Forces and potentials from energy bounds for ¹A₁, ³A₁ and ³B₂ in BeH₂⁴⁺ (isosceles triangle with apex angle 45°, R = 1.25 bohr)

Two electrons move in the continuum around fixed nuclei: H(1) and H(2) are each a distance R from Be, at an angle of 45°, where R = 1.25. In atomic units Ĥ = h₁ + h₂ + 1/r₁₂, with h = −∇²/2 − 1/r_H(1) − 4/r_Be − 1/r_H(2). Energies omit the nuclear repulsion, 1/0.957 + 2·4/1.25 ≈ 7.445. The point group is C2v, with H(1) at (0, 0.48, −0.77), Be at (0, 0, 0.38) and H(2) at (0, −0.48, −0.77). In each of the sectors ¹A₁ (totally symmetric), ³A₁ and ³B₂ (transforming like y), the levels are E₀ ≤ E₁ ≤ …, with each multiplet counted once. What does an enclosure of E₀ prove about the exact state?

Bounds are rounded outwards (lower ones and ρ down, upper ones up), and the factor 2λ + 2c − s is rounded up. Relative widths come from the printed numbers.

Certified lower bounds on the levels of h include −9.617 (1a₁), −4.452 (2a₁), −3.528 (1b₂), −3.014 (3a₁), −2.221 (4a₁), −2.170 (2b₂) and −1.695 (3b₂). Their sums bound the levels of Ĥ, as the repulsion is positive. Bazley's projection, 1/r₁₂ ≥ (Q r₁₂ Q)⁻¹ with Q spanned by the pairs of 45 orbitals, restores part of it:

sector | some low configurations without repulsion | Bazley's E₀ ≥ | Bazley's E₁ ≥
¹A₁ | (1a₁)² −19.234, 1a₁ 2a₁ −14.069, 1a₁ 3a₁ −12.631 | −17.056 | −13.080
³A₁ | 1a₁ 2a₁ −14.069, 1a₁ 3a₁ −12.631, 1a₁ 4a₁ −11.838 | −13.206 | −11.827
³B₂ | 1a₁ 1b₂ −13.145, 1a₁ 2b₂ −11.787, 1a₁ 3b₂ −11.312 | −12.256 | −11.146

A normalized ψ of K correlated Gaussians has λ = ⟨Ĥ⟩ and r = (Ĥ − λ)ψ. Even with half its kinetic energy, h is certified to stay above −18.6. So with T the electrons' kinetic energy and any s > 0, Ĥ + c ≥ (T + s)/2 for c = 37.2 + s/2. Given ρ ≤ E₁ and μ ≥ ⟨r|(Ĥ + c)⁻¹|r⟩, the weighted Temple inequality bounds λ − E₀ by ε = μ(ρ + c)/(ρ − λ). Where Bazley's bound on E₀ is closer, ε is the distance to that. The part χ of ψ orthogonal to the exact state lies above ρ and has ⟨χ|Ĥ − E₀|χ⟩ ≤ ε, so ‖χ‖² ≤ b = ε/(ρ − λ) and ⟨χ|T|χ⟩ ≤ τ = 2ε + (2λ + 2c − s)b. By hydrogen's inequality ⟨χ|1/r|χ⟩ ≤ ‖χ‖‖∇χ‖, its 1/r₁₂ is at most √(bτ), and its Σ1/r over both electrons twice that. For an operator A ≥ 0, √⟨A⟩ obeys the triangle inequality, so the exact mean lies between the two values (√⟨ψ|A|ψ⟩ ± √⟨χ|A|χ⟩)², once the larger is divided by 1 − b. Each step is rounded outwards, with μ covering the rounding of λ, and each ± has one more unit in its last digit for the rounding of the root before it.

¹A₁ has ρ = −13.08, s = 10 and c = 42.2. Some smaller bases give:

K | λ | μ | ε | b | τ | √(T in ψ) ± √τ | exact T
16 | −16.8957 | 0.00547 | 0.0418 | 0.0110 | 0.531 | 3.680 ± 0.730 | [8, 20]
32 | −16.89791 | 0.000514 | 0.00393 | 0.00103 | 0.0497 | 3.680 ± 0.224 | [11.9, 15.3]
64 | −16.898106 | 3.61×10⁻⁵ | 0.000276 | 7.23×10⁻⁵ | 0.00349 | 3.6799 ± 0.0592 | [13.10, 13.99]

At K = 128 (11 s), λ = −16.8981191 and μ = 2.79×10⁻⁶. Rounding up, ε = 0.0000213, b = 0.0000213/3.8181191 = 5.58×10⁻⁶, τ = 2·0.0000213 + 40.61·5.58×10⁻⁶ = 0.000270 and √(bτ) = 3.89×10⁻⁵.

A | mean in ψ | its root ± √(bound in χ) | exact mean | relative width
T | 13.54159 | 3.6799 ± 0.0166 | [13.41, 13.67] | 1.9%
1/r₁₂ | 2.172766 | 1.47403 ± 0.00625 | [2.154, 2.192] | 1.7%
Σ1/r_H(1) | 1.648366 | 1.28389 ± 0.00884 | [1.625, 1.672] | 2.9%
Σ1/r_Be | 7.328936 | 2.70720 ± 0.00884 | [7.281, 7.377] | 1.3%

³A₁ has ρ = −11.827, s = 10 and c = 42.2. Some smaller bases give:

K | λ | μ | ε | b | τ | √(T in ψ) ± √τ | exact T
32 | −13.1938 | 0.00206 | 0.0122 | 0.00893 | 0.454 | 3.206 ± 0.675 | [6.4, 15.2]
64 | −13.19474 | 0.000187 | 0.00416 | 0.00305 | 0.155 | 3.206 ± 0.395 | [7.9, 13.1]
128 | −13.194816 | 1.92×10⁻⁵ | 0.000427 | 0.000313 | 0.0159 | 3.206 ± 0.128 | [9.4, 11.2]

At K = 256 (45 s), λ = −13.1948231 and μ = 2.98×10⁻⁶. Rounding up, ε = 0.0000662, b = 0.0000662/1.3678231 = 4.84×10⁻⁵, τ = 2·0.0000662 + 48.02·4.84×10⁻⁵ = 0.00246 and √(bτ) = 0.000346.

A | mean in ψ | its root ± √(bound in χ) | exact mean | relative width
T | 10.27652 | 3.2057 ± 0.0497 | [9.96, 10.60] | 6.2%
1/r₁₂ | 0.83631 | 0.9145 ± 0.0188 | [0.802, 0.872] | 8.4%
Σ1/r_H(1) | 2.22789 | 1.4926 ± 0.0265 | [2.14, 2.31] | 7.6%
Σ1/r_Be | 4.96297 | 2.2278 ± 0.0265 | [4.84, 5.09] | 5.0%

³B₂ has ρ = −11.146, s = 10 and c = 42.2. Some smaller bases give:

K | λ | μ | ε | b | τ | √(T in ψ) ± √τ | exact T
32 | −12.2449 | 0.00162 | 0.0111 | 0.0102 | 0.532 | 3.130 ± 0.731 | [5.7, 15.1]
64 | −12.24564 | 0.000197 | 0.00557 | 0.00507 | 0.265 | 3.130 ± 0.516 | [6.8, 13.4]
128 | −12.245716 | 2.36×10⁻⁵ | 0.000667 | 0.000607 | 0.0317 | 3.130 ± 0.180 | [8.7, 11.0]

At K = 256 (41 s), λ = −12.245724 and μ = 6.08×10⁻⁶. Rounding up, ε = 0.000172, b = 0.000172/1.099724 = 0.000157, τ = 2·0.000172 + 49.91·0.000157 = 0.00818 and √(bτ) = 0.00114.

A | mean in ψ | its root ± √(bound in χ) | exact mean | relative width
T | 9.79469 | 3.1296 ± 0.0906 | [9.2, 10.4] | 12%
1/r₁₂ | 0.84213 | 0.9177 ± 0.0339 | [0.78, 0.91] | 15%
Σ1/r_H(1) | 1.70502 | 1.3058 ± 0.0479 | [1.58, 1.84] | 15%
Σ1/r_Be | 4.86813 | 2.2064 ± 0.0479 | [4.65, 5.09] | 9.0%

The total energy E is E₀ ∈ [λ − ε, λ] plus the centres' own [7.4452, 7.4453]. The virial theorem gives the force on a uniform stretch, −R dE/dR = E + ⟨T⟩:

state | E | E + ⟨T⟩ | dE/dR | the frame tends to
¹A₁ | [−9.4530, −9.4528] | [3.9570, 4.2172] | [−3.38, −3.16] | expand
³A₁ | [−5.7497, −5.7495] | [4.2103, 4.8505] | [−3.89, −3.36] | expand
³B₂ | [−4.8007, −4.8004] | [4.3993, 5.5996] | [−4.48, −3.51] | expand

The exact means are ordered (with overlapping ones in braces) as follows.
T: {³B₂, ³A₁} < ¹A₁
1/r₁₂: {³B₂, ³A₁} < ¹A₁
Σ1/r_H(1): {³B₂, ¹A₁} < ³A₁
Σ1/r_Be: {³B₂, ³A₁} < ¹A₁